Density-matrix bounds for doublet Ga₂⁻ as its bond stretches, (7e, 8o)

The bond length is set to r = 2, 2.37, 2.8, 3.4, 4, 4.7 and 5.9 Å. At each point H is the Coulomb Hamiltonian of 7 electrons in the 8 natural orbitals of a ²B₂u CASSCF/cc-pVDZ solution, with 28 inner orbitals (7 ag, 1 b₁g, 3 b₂g, 3 b₃g, 1 au, 7 b₁u, 3 b₂u, 3 b₃u) kept full. This finite model is defined by its integrals in double precision, and its lower bounds say nothing about the continuum.

Orbitals at 2.37 Å (D2h labels; main atomic weights):
1 (ag): σ; Ga 4s 88%, Ga 4p 10%
2 (b₃u): π; Ga 4p 99%
3 (b₁u): mixed σ; Ga 4s 68%, Ga 4p 31%
4 (b₂u): π; Ga 4p 99%
5 (ag): σ; Ga 4p 89%, Ga 4s 10%
6 (b₂g): π*; Ga 4p 99%
7 (b₃g): π*; Ga 4p 100%
8 (b₁u): σ*; Ga 4p 68%, Ga 4s 29%

E(r) is H's lowest doublet eigenvalue, in millihartree (mEh) from −3846.374 hartree. The correlation energy will mean its depth below Φ, the high-spin determinant of these orbitals with most weight in that state. How do the lower bounds hold up along this path, and what do they prove about its shape?

Energy bounds are rounded outwards (lower ones down, upper ones up). The gaps and percentages that follow come from the printed numbers.

⟨H⟩ is linear in the one- and two-electron density matrices (the moments), so its minimum under conditions that every state obeys is a lower bound, here certified in interval arithmetic. The minimizing moments are called the optimum. With annihilators a, occupations n = a†a and their total N, ⟨B†B⟩ ≥ 0 for any linear combination B of monomials aa (D), a†a† (Q) or a†a (G). For aaa (T1) or a†aa (T2), the three-electron terms cancel in ⟨B†B + BB†⟩ ≥ 0. With S_z = S = 1/2, the sum rules are ⟨X(N↑ − 4)⟩ = ⟨X(N↓ − 3)⟩ = ⟨XS₊⟩ = 0 for X = 1 or a†a.

Full CI gives the trial state Ψ (²B₂u), which is numerically exact, so the gaps below are the lower bounds' own slack.
r | natural occupations | weight of Φ | correlation energy | E ≤
2 Å | 1.98 1.92 1.85 0.98 0.14 0.08 0.04 0.01 | 0.87 | 76.7 | −34.919
2.37 Å | 1.97 1.89 1.87 0.97 0.12 0.11 0.05 0.01 | 0.86 | 78.7 | −78.90
2.8 Å | 1.96 1.89 1.83 0.96 0.17 0.10 0.06 0.02 | 0.83 | 80.3 | −72.95
3.4 Å | 1.95 1.92 1.70 0.95 0.29 0.08 0.07 0.03 | 0.78 | 86.1 | −50.85
4 Å | 1.95 1.94 1.55 0.94 0.45 0.09 0.05 0.03 | 0.70 | 95.6 | −34.46
4.7 Å | 1.95 1.94 1.36 0.92 0.64 0.11 0.04 0.04 | 0.60 | 109 | −23.5
5.9 Å | 1.95 1.95 1.12 0.88 0.84 0.18 0.04 0.04 | 0.45 | 127 | −16.1
At 5.9 Å, Φ is a poor reference. It may lie well above the Hartree–Fock determinant, which would make the relative gaps there look smaller.

Lower bounds, with each gap as a share of the correlation energy:
r | DQ | DQG | DQG+T1 | DQG+T1+T2
2 Å | −482 (583%) | −58.2 (30%) | −47.90 (17%) | −36.683 (2.3%)
2.37 Å | −640 (713%) | −107.1 (36%) | −95.09 (21%) | −81.54 (3.4%)
2.8 Å | −754 (848%) | −104.6 (39%) | −91.77 (23%) | −76.74 (4.7%)
3.4 Å | −871 (953%) | −82.2 (36%) | −70.18 (22%) | −57.23 (7.4%)
4 Å | −989 (998%) | −64.5 (31%) | −54.25 (21%) | −45.78 (12%)
4.7 Å | −1102 (989%) | −57.7 (31%) | −49.1 (23%) | −44.8 (20%)
5.9 Å | −1242 (965%) | −58.5 (33%) | −50.8 (27%) | −48.9 (26%)
mean seconds | 0.09 | 0.2 | 0.3 | 2.1

Next is the DQG optimum, uncertified. An eigenvalue is the least value of a condition's mean square over B with coefficients of norm 1 (– if above −10⁻⁵). At every point another doublet is so close that the optimum may resemble a mixture of states.
r | DQG gap | largest difference from Ψ's occupations | T1 eigenvalue | T2 eigenvalue | gap closed by T1
2 Å | 23.281 | 0.38 | −0.033 | −0.036 | 44%
2.37 Å | 28.2 | 0.43 | −0.041 | −0.045 | 43%
2.8 Å | 31.65 | 0.44 | −0.048 | −0.056 | 41%
3.4 Å | 31.35 | 0.39 | −0.062 | −0.067 | 38%
4 Å | 30.04 | 0.36 | −0.065 | −0.067 | 34%
4.7 Å | 34.2 | 0.41 | −0.053 | −0.063 | 25%
5.9 Å | 42.4 | 0.50 | −0.046 | −0.085 | 18%

At 2.37 Å, Ψ has the leading weights |22210000⟩ 0.855, |22012000⟩ 0.026, |20210200⟩ 0.025 (digits are occupations of that point's natural orbitals, in order). The DQG optimum violates T1, for example on orbitals 2 [π] and 6 [π*]. For B = a₆↑a₂↓a₂↑ (braces are anticommutators), {B†, B} = n₂↑n₂↓n₆↑ + (1−n₂↑)(1−n₂↓)(1−n₆↑) = 1 − n₂↑ − n₂↓ − n₆↑ + n₂↑n₂↓ + n₂↑n₆↑ + n₂↓n₆↑ has the mean 0.008 in Ψ, but −0.022 in that optimum. Alone, this inequality gains next to nothing.

That optimum also violates T2, for example on orbitals 2, 4 [π] and 6, 7 [π*]. Take B₁ = a†₂↑a₄↓a₄↑ and B₂ = a†₆↑a₇↑a₄↓.
rounded mean of | Ψ | DQG
{B₁†, B₁} = (1−n₂↑)n₄↑n₄↓ + n₂↑(1−n₄↑)(1−n₄↓) = n₂↑ − n₂↑n₄↑ − n₂↑n₄↓ + n₄↑n₄↓ | 0.027 | 0.038
{B₂†, B₂} = n₄↓(1−n₆↑)n₇↑ + (1−n₄↓)n₆↑(1−n₇↑) | 0.054 | 0.008
{B₁†, B₂} = −[n₄↓ + (1−n₄↓)]a†₄↑a†₆↑a₇↑a₂↑ = −a†₄↑a†₆↑a₇↑a₂↑ | 0.029 | 0.037
In the last column the cross term's size exceeds the Cauchy–Schwarz limit √(0.038×0.008) = 0.017. For B = B₁ − B₂, ⟨B†B + BB†⟩ = 0.038 + 0.008 − 2×0.037 = −0.028, against 0.023 in Ψ. Alone, this 2×2 block gains next to nothing.

At 5.9 Å, where the DQG gap is largest in mEh, Ψ has the leading weights |22201000⟩ 0.451, |22021000⟩ 0.340, |22110100⟩ 0.158. The DQG optimum violates T1, for example on orbitals 5 [π] and 6 [π*]. For B = a₆↑a₅↓a₅↑, {B†, B} = n₅↑n₅↓n₆↑ + (1−n₅↑)(1−n₅↓)(1−n₆↑) = 1 − n₅↑ − n₅↓ − n₆↑ + n₅↑n₅↓ + n₅↑n₆↑ + n₅↓n₆↑ has the mean 0.113 in Ψ, but −0.039 in that optimum. Alone, this inequality gains next to nothing.

That optimum also violates T2, for example on orbitals 3 [π], 4 [π*], 5 [π] and 6 [π*]. Take B₁ = a†₃↑a₅↓a₅↑ and B₂ = a†₄↑a₆↑a₅↓.
rounded mean of | Ψ | DQG
{B₁†, B₁} = (1−n₃↑)n₅↑n₅↓ + n₃↑(1−n₅↑)(1−n₅↓) = n₃↑ − n₃↑n₅↑ − n₃↑n₅↓ + n₅↑n₅↓ | 0.150 | 0.224
{B₂†, B₂} = (1−n₄↑)n₅↓n₆↑ + n₄↑(1−n₅↓)(1−n₆↑) | 0.465 | −0.003
{B₁†, B₂} = [n₅↓ + (1−n₅↓)]a†₄↑a†₅↑a₆↑a₃↑ = a†₄↑a†₅↑a₆↑a₃↑ | 0.118 | 0.114
The last column's −0.003 for B₂ is already impossible, and the cross term makes it worse. For B = B₁ − 2B₂, ⟨B†B + BB†⟩ = 0.224 − 4×0.003 − 4×0.114 = −0.244, against 1.538 in Ψ. Alone, this 2×2 block gains next to nothing.

One point's lower bound and another's upper bound enclose E(5.9 Å) − E(2.37 Å), which the trial energies put at 62.8.
conditions | at least | at most | width over that
DQG | −58.5 − (−78.90) = 20.4 | −16.1 − (−107.1) = 91 | 112%
DQG+T1 | −50.8 − (−78.90) = 28.1 | −16.1 − (−95.09) = 78.99 | 81%
DQG+T1+T2 | −48.9 − (−78.90) = 30 | −16.1 − (−81.54) = 65.44 | 56%
DQG+T1+T2 proves that 2.37 Å is the lowest of these points in this orbital space, whereas DQG+T1 cannot rule out 2.8 Å.